H at 1.5 bohr from a hard wall, in an electric field of 0.15: a lower bound from the local energy, built term by term

An electron moves at distance r from a nucleus of charge 1 fixed at the origin. An electric field of 0.15 is parallel to z. A hard wall confines it to z ≥ −1.5. E is the ground-state energy. In atomic units
  H = −∇²/2 + V, with V = 3z/20 − 1/r.
A large variational calculation gives E ≈ −0.361669 (computed). The task is to prove a lower bound without a basis set.

The configurations are |z| ≤ r with z ≥ −1.5. The lowest state is unique and has no nodes, so it is a function of r and z. With Δ = ∇²,
  |∇r|² = 1, |∇z|² = 1, ∇r·∇z = z/r, Δr = 2/r, Δz = 0.

The local energy of φ = exp(−S) is
  W = Hφ/φ = V + ΔS/2 − |∇S|²/2.
For any state ψ of this form, integration by parts gives ⟨ψ|H − W|ψ⟩ = ∫|∇ψ − ψ∇φ/φ|²/2 ≥ 0, so E ≥ inf W (Barta's inequality). Here S must be finite inside the region. It may have cusps, but no kink across a surface, which would add a delta function to W. W is concave in the coefficients of S, so optimizing them is a convex problem with one constraint for each configuration, and only a few constraints are active. Adding a multiple of f to S changes W at the rate Δf/2 − ∇S·∇f. It can raise the best bound by at most its coefficient times the sum of these rates, weighted by the active constraints' Lagrange multipliers. Limits are for ε → 0⁺. Where W diverges, the constraint is that its leading coefficient is not negative, and the rates are those of that coefficient. The rates use the printed coefficients. Multipliers and optimized values are only computed. The multipliers add up to 1, apart from those where W diverges, and negligible ones are left out. “Proved” means that W ≥ the bound, with its denominators cleared, was verified rigorously for all configurations by Bernstein subdivision. Proved bounds are rounded down, and the gaps and their percentages come from the bounds and E as printed.

Start with S = αr + βz + γ ln(1.5 + z), for which
  W = (α − 1)/r − α²/2 + 3z/20 − γ/(2(1.5 + z)²) − (β + γ/(1.5 + z))²/2 − αz(β + γ/(1.5 + z))/r.
With γ = −0.3, β = 0.264 and α = 1.03, E ≥ −0.492 is proved, which leaves a gap of 0.13 to the computed E.
At the optimum, the active constraints are:
  (1) r = 0.77, z = 0.77 (along +z): multiplier 0.48
  (2) r = 0.85, z = −0.85 (along −z): multiplier 0.46
  (3) r = 1/ε + 0.3, z = −0.3 (far away, at 90° to +z): W → −α²/2 − β²/2 − 5βγ/6 − 25γ²/72 − 25γ/72 − 9/200, multiplier 0.06
Constraint (1) lies on r = z, where
  W = (α − 1)/z + 3z/20 − γ/(2(1.5 + z)²) − (α + β + γ/(1.5 + z))²/2.

Each new term comes from a scan of simple ones, with constants sized from the variational wave function. Every candidate in turn is added, with all the coefficients roughly optimized, and one is picked by how much of the gap it closes, with a penalty for a long Δf. The other candidates shown are sampled afterwards, favouring those that gain, but leaving out any that beat it or nearly tie. Pairs of the candidates shown are tried too, though some may be skipped. A pair is kept only if it looks clearly better than those tried that include the term picked and have no tiny coefficient. The search also tries dropping a term that it added earlier, or changing any constant in it. These tries are reported only when they are adopted.

Round 1. About 50 candidates are tried for a term δf, including these:
  f = z³/(3 + r)³, Δf = 6z/(3 + r)³ − 24z³/(r(3 + r)⁴) + 12z³/(3 + r)⁵.
  f = ln(2 + z²), Δf = 2/(2 + z²) − 4z²/(2 + z²)².
  f = z³/(1 + r)³, Δf = 6z/(1 + r)³ − 24z³/(r(1 + r)⁴) + 12z³/(1 + r)⁵.
  f = r²/(1 + r), Δf = 6/(1 + r) − 6r/(1 + r)² + 2r²/(1 + r)³.
  f = z²/(2 + r²), Δf = 2/(2 + r²) − 14z²/(2 + r²)² + 8r²z²/(2 + r²)³.
  f = z²/r, Δf = 2/r − 4z²/r³.
With all the coefficients optimized again:
  f | rates at (1), (2), (3) | weighted sum | best δ | bound
  z³/(3 + r)³ | −0.019, 0.027, 0 | 0.0033 | no gain (meaning under about 1% of what is left to gain)
  ln(2 + z²) | −0.48, −0.59, 0.44 | −0.48 | −0.22 | −0.440
  z³/(1 + r)³ | −0.361, 0.395, 0 | 0.0084 | no gain
  r²/(1 + r) | 0.27, 0.12, −1.0 | 0.12 | 0.045 | −0.484
  z²/(2 + r²) | −0.68, −0.77, 0 | −0.68 | −0.21 | −0.418
  z²/r | −2.5, −2.4, 0 | −2.3 | −0.046 | −0.435
Keep z²/(2 + r²), so that S = αr + βz + γ ln(1.5 + z) + δz²/(2 + r²).
With δ = −0.2, γ = −0.74, β = 0.5 and α = 1.02, E ≥ −0.42 is proved, which leaves a gap of 0.058.
At the optimum, the active constraints are:
  (1) r = 0.8, z = 0.27 (at 70° to +z): multiplier 0.8
  (2) r = 0.98, z = −0.98 (along −z): multiplier 0.18
  (3) r = 2.1, z = 1.2 (at 55° to +z): multiplier 0.02
Constraint (2) lies on r = −z, where
  W = (1 − α)/z + 3z/20 + δ/(2 + z²) − 7δz²/(2 + z²)² + 4δz⁴/(2 + z²)³ − γ/(2(1.5 + z)²) − (α − β − 2δz/(2 + z²) + 2δz³/(2 + z²)² − γ/(1.5 + z))²/2.

Round 2. About 45 candidates are tried for a term ηf, including these:
  f = z³/(0.5 + r)², Δf = 6z/(0.5 + r)² − 16z³/(r(0.5 + r)³) + 6z³/(0.5 + r)⁴.
  f = ln(1 + r − z), Δf = 2/(r(1 + r − z)²).
  f = r²/(3 + r), Δf = 6/(3 + r) − 6r/(3 + r)² + 2r²/(3 + r)³.
  f = z³/(0.5 + r)³, Δf = 6z/(0.5 + r)³ − 24z³/(r(0.5 + r)⁴) + 12z³/(0.5 + r)⁵.
With all the coefficients optimized again:
  f | rates at (1), (2), (3) | weighted sum | best η | bound
  z³/(0.5 + r)² | 0.38, 1.8, 0.015 | 0.63 | 0.021 | −0.409
  ln(1 + r − z) | 0.11, −1.1, −0.071 | −0.11 | −0.035 | −0.415
  r²/(3 + r) | 0.24, −0.22, −0.36 | 0.15 | 0.059 | −0.412
  z³/(0.5 + r)³ | 0.28, 1.3, 0.020 | 0.46 | 0.042 | −0.406
Keep z³/(0.5 + r)³, so that S = αr + βz + γ ln(1.5 + z) + δz²/(2 + r²) + ηz³/(0.5 + r)³.
With η = 0.04, δ = −0.2, γ = −0.73, β = 0.476 and α = 1.032, E ≥ −0.407 is proved, which leaves a gap of 0.045.

So far, S = 1.032r + 0.476z − 0.73 ln(1.5 + z) − 0.2z²/(2 + r²) + 0.04z³/(0.5 + r)³
gives E ≥ −0.407. The gap is 35% of the first one.

The search went further. Those steps are left out, as each gained little or was not proved, but they did lead to a better bound. The best one proved is E ≥ −0.398, which leaves a gap of 0.036, and comes from
  S = 1.023r + 0.394z − 0.996 ln(1.5 + z) − 0.16z²/(2 + r²) + 0.5 ln(2 + z) + 0.1z³/(1 + r)³.